Moment hierarchy for a compass-type model on the J₁–J₂ square lattice, K = (1, 0.8)

Spins 1/2 with Pauli matrices σ = (X, Y, Z) sit on the infinite J₁–J₂ square lattice. Its 2D cell has one site (A), and A(1,0) is A shifted by (1,0) cells. Each cell's four bonds form two symmetry classes:
class 1, K₁ = 1: x-bond A–A(1,0); y-bond A–A(0,1) (first neighbours, making a connected net)
class 2, K₂ = 0.8: x-bond A–A(1,1); y-bond A–A(1,−1) (second neighbours, making separate nets)
H = Σ K σᵞᵢσᵞⱼ counts each bond once. Here γ is the bond's own axis. Bound the ground-state energy per site, e.

Bounds and proved ranges are rounded outwards (lower ends down, upper ends up). Gaps and percentages come from the printed numbers.

Let k₁, k₂ be the means of ⟨σᵞσᵞ⟩ over each class. Then e = 2k₁ + 1.6 k₂. A symmetry that permutes the bonds' axes permutes X, Y and Z with them, by a rotation that includes time reversal if the permutation is odd. Squares give a first bound. Products are symmetrized, so that anticommuting strings cancel, and a string outside H is bounded by ±1.
Call A site 0 and A(1,0), A(−1,0), A(0,1), A(0,−1), A(1,1), A(−1,−1), A(1,−1), A(−1,1) sites 1 to 8, with T₁ = X₀X₁+X₀X₂+Y₀Y₃+Y₀Y₄ and T₂ = X₀X₅+X₀X₆+Y₀Y₇+Y₀Y₈. For V = 5.1 + T₁ + 0.8 T₂,
  0 ≤ V² = 26.01 + 10.2 T₁ + 8.16 T₂ + T₁² + 1.6 T₁T₂ + 0.64 T₂².
On average T₁ = 4k₁, T₂ = 4k₂, T₁² ≤ 8, T₁T₂ ≤ 8 and T₂² ≤ 8, so 40.8 k₁ + 32.64 k₂ ≥ −51.93.
Multiplying by 0.04902 gives e ≥ −2.54561 + R, with the remainder R = −0.00002 k₁ − 0.00002 k₂ (rounded away from zero). Since k₁ ≤ 1 and k₂ ≤ 1, R ≥ −0.00004. So e ≥ −2.5457.

Any state bounds e from above. These repeat a unit along the given cell vectors, perhaps with commuting or disjoint gates on top, so that interval arithmetic can evaluate them on the infinite lattice.
optimized unit | repeated by | e ≤
two unentangled spins | (1,0) (0,2) | −1.8 + 10⁻⁶
two spins with 8 commuting gates exp(−iθSᶻSᶻ), one a bond, in local axes | (1,0) (0,2) | −1.9161
one 16-site cluster | (4,0) (0,4) | −1.8821
one 16-site cluster joined by three 4-site gates | (4,0) (0,4) | −1.9128

The matrix ⟨P†Q⟩ over any list of operators is positive semidefinite in every state. A ground state averaged over symmetries keeps its energy, so entries can be equated under translations and 4 point operations, and many vanish or coincide by spin symmetries and time reversal. Optimizing over the remaining entries, or moments, is a semidefinite program, whose dual certificate is verified in interval arithmetic. The list is centred on A, with 1 included, and reach is the sum of an operator's sites' distances from the centre, in bonds. For example, with A, A(1,0), A(0,1), A(1,1) as sites 0 to 3, the matrix's real part includes
P \ Q | X₀ | X₁ | X₃ | iZ₀Y₂
X₀ | 1 | k₁ | k₂ | k₁
X₁ | k₁ | 1 | ⟨X₁X₃⟩ | 0
X₃ | k₂ | ⟨X₁X₃⟩ | 1 | 0
iZ₀Y₂ | k₁ | 0 | 0 | 1

rung | operators added (how many) | moments | e ≥ | relative gap to −1.9161 | uncertified k₁, k₂ | seconds
1 | X, Y, Z to reach 1 (27); H's own bond strings to reach 1 (8) | 18 | −2.5456 | 33% | −0.71, −0.71 | <0.1
2 | X, Y, Z to reach 5 (363); H's own bond strings to reach 6 (156) | 651 | −2.5456 | 33% | −0.71, −0.71 | 1
3 | other Pauli strings on bonds to reach 2 (160) | 1306 | −1.9863 | 3.7% | −0.56, −0.54 | 3
4 | X, Y, Z to reach 7 (675); H's own bond strings to reach 7 (236); other Pauli strings on bonds to reach 5 (1024) | 6021 | −1.9808 | 3.4% | −0.56, −0.54 | 150

Starting from rung 3's −1.9863, each group of operators is either dropped or extended by one shell, and the extensions' gains were used to choose rung 4:
operators | e ≥ if dropped | next reach (how many) | moments | e ≥ if extended
X, Y, Z | −2.1028 | 6 (507) | 1444 | −1.9838
H's own bond strings | −1.9863 | 7 (236) | 1685 | −1.9863
other Pauli strings on bonds | −2.5456 | 3 (416) | 2492 | −1.9840
Dropping other Pauli strings on bonds costs most, 0.5593 or 797% of that rung's gap. Of the extensions that were run, that of X, Y, Z gains most, 0.0025 or 3.6% of that rung's gap.

Rung 4 raises the −2.5457 worked out above to −1.9808, with a separate certificate that isn't printed. So −1.9808 ≤ e ≤ −1.9161, which is 0.1161 to 0.1808 below the unentangled state's −1.8. Diagonalizing 16 sites with periods (4,0) (0,4) gives an uncertified −1.9665. Minimizing and maximizing a mean under rung 3 and e ≤ −1.9161 bounds it too.
symmetry-averaged mean | rung 4, uncertified | best trial state | proved range
k₁ | −0.559 | −0.538 | −0.593 to −0.492
k₂ | −0.539 | −0.525 | −0.583 to −0.456

At other values of K₂, rung 3 and a state with commuting gates, its repeating unit and angles chosen afresh for each row, give these bounds, beside the rung's uncertified means:
K₂ | e ≥ | e ≤ | relative gap | k₁ | k₂
0.2 | −1.3681 | −1.3070 | 4.7% | −0.59 | −0.47
0.4 | −1.5647 | −1.5042 | 4.0% | −0.58 | −0.51
0.6 | −1.7724 | −1.7080 | 3.8% | −0.57 | −0.53
1 | −2.2042 | −2.1274 | 3.6% | −0.55 | −0.55
1.2 | −2.4251 | −2.3409 | 3.6% | −0.55 | −0.56
1.6 | −2.8731 | −2.7728 | 3.6% | −0.53 | −0.56